Quantum bond vibrations in a C₁₇H₁₃ skeleton with two five-membered rings and one six-membered ring

In a Su–Schrieffer–Heeger model without Coulomb terms, 17 π electrons in all, each of spin ½, move on 17 carbon atoms, bonded along 1–2–3–4–5–6–7–8–9–10–2, 3–8, 5–14–15–16–17, 6–13–12–11–7. The one-electron matrix h has −t on each of the 19 bonds, and each t is the coordinate of its own untruncated oscillator, with the potential (t − 1)²/κ and the quantum ω. In units of an unstrained bond's hopping, κ = 0.4 and ω = 0.2. Enclose the ground energy E, counted from the free oscillators' zero-point energy.

Bounds are rounded outwards (lower ones down, upper ones up), and both terms of a bond's energy are rounded so as to lower it. The tables' gaps come from the printed numbers.

At t = 1, det(x + h) = (x² + x − 1)(x² − 2)(x¹³ − x¹² − 15x¹¹ + 14x¹⁰ + 81x⁹ − 71x⁸ − 191x⁷ + 158x⁶ + 186x⁵ − 144x⁴ − 59x³ + 39x² + 5x − 2). The occupied Hückel levels are −2.521, −2.041, −1.803, −1.414, −1.182, −0.899, −0.618, −0.572, −0.207, the last singly, which before rounding give −22.305. A Lewis structure that doubles 2–10, 3–4, 5–6, 7–11, 8–9, 12–13, 14–15, 16–17, at t = 1.4, gives E ≤ −8·2.4 = −19.2.

At any geometry the electrons' energy is at least −tr|X|, with X = h − μ, and tr|X| ≤ tr(A + XA⁻¹X)/2 for every matrix A > 0. That is quadratic in the t's, so H lies above a set of softened harmonic oscillators. For μ = 0 and a diagonal A, each atom adds −A/2. A bond gains −ct², with c the mean of 1/A on its two atoms, and its ground energy is −c/(1 − κc) + (ω/2)(√(1 − κc) − 1).
A = 1.9, as in McClelland's bound, gives E ≥ −17·0.95 − 19(0.6667 + 0.0112) = −29.0301. Better, take A = 1.3 on the two atoms with one bond, 1.8 on the nine atoms with two bonds and 2.2 on the six atoms with three bonds:
one bond of type 1–2: c = 155/234, 1 − κc = 86/117, energy −0.9012 − 0.0143
one bond of type 1–3: c = 175/286, 1 − κc = 108/143, energy −0.8102 − 0.0131
five bonds of type 2–2: c = 5/9, 1 − κc = 7/9, energy −0.7143 − 0.0119
seven bonds of type 2–3: c = 50/99, 1 − κc = 79/99, energy −0.633 − 0.0107
five bonds of type 3–3: c = 5/11, 1 − κc = 9/11, energy −0.5556 − 0.0096
So E ≥ −(2·1.3 + 9·1.8 + 6·2.2)/2 − 1·0.9155 − 1·0.8233 − 5·0.7262 − 7·0.6437 − 5·0.5652 = −28.7017.

From above, relaxing the bonds to t = 1 + κp, with p the bond order, moves the levels to −3.07, −2.49, −2.24, −1.77, −1.48, −1.16, −0.81, −0.75, −0.27, at an elastic cost of 2.772. From the unrounded levels, that determinant gives E ≤ −25.056, and mixing in states with one phonon and one electron–hole pair gives E ≤ −25.140 (20 ms). The tables give upper minus lower bound relative to the upper bound's gain over Hückel, here 2.835. The choice A = |X|, with μ at the Fermi level, makes the inequality exact at one geometry, but here μ lies on the half-filled level, so |X| is singular. The first two rows are worked above, and the last bound is a separate certificate with a full matrix A.
A | E ≥ | gap
a number | −29.0301 | 137%
by number of bonds | −28.7017 | 126%
optimized (10 ms) | −25.587 | 16%

The optimized A leaves frequencies of 0.62 to 0.90 times ω. Against the determinant it loses 0.531, 25% of that in the potential's minimum and 75% in zero-point energy, while the phonon admixture gains 0.084. Uncertified:
bonds | relaxed t | mean t in the lower bound
1–2 | 1.33 | 1.33
2–3 | 1.14 | 1.14
2–10 | 1.16 | 1.17
3–4, 11–12 | 1.27 | 1.26
3–8, 6–7 | 1.20 | 1.20
4–5 | 1.22 | 1.23
5–6 | 1.21 | 1.20
5–14, 8–9 | 1.19 | 1.19
6–13 | 1.22 | 1.22
7–8 | 1.22 | 1.21
7–11 | 1.21 | 1.21
9–10 | 1.32 | 1.31
12–13 | 1.26 | 1.25
14–15 | 1.31 | 1.31
15–16 | 1.18 | 1.18
16–17 | 1.35 | 1.35

one change | range of relaxed t | E ≥, optimized A | E ≤ | gap
ω = 0.03 | as above | −25.203 | −25.070 | 4.8%
ω = 0.3 | as above | −25.777 | −25.175 | 21%
ω = 0.5 | as above | −26.128 | −25.236 | 30%
ω = 1 | as above | −26.919 | −25.353 | 51%
κ = 0.1 | 1.04 to 1.09 | −23.181 | −23.014 | 24%
κ = 0.2 | 1.07 to 1.17 | −23.994 | −23.722 | 19%
κ = 0.3 | 1.11 to 1.26 | −24.794 | −24.431 | 17%
κ = 1.2 | 1.36 to 2.11 | −31.858 | −30.858 | 12%
κ = 1.5 | 1.42 to 2.41 | −34.216 | −33.029 | 11%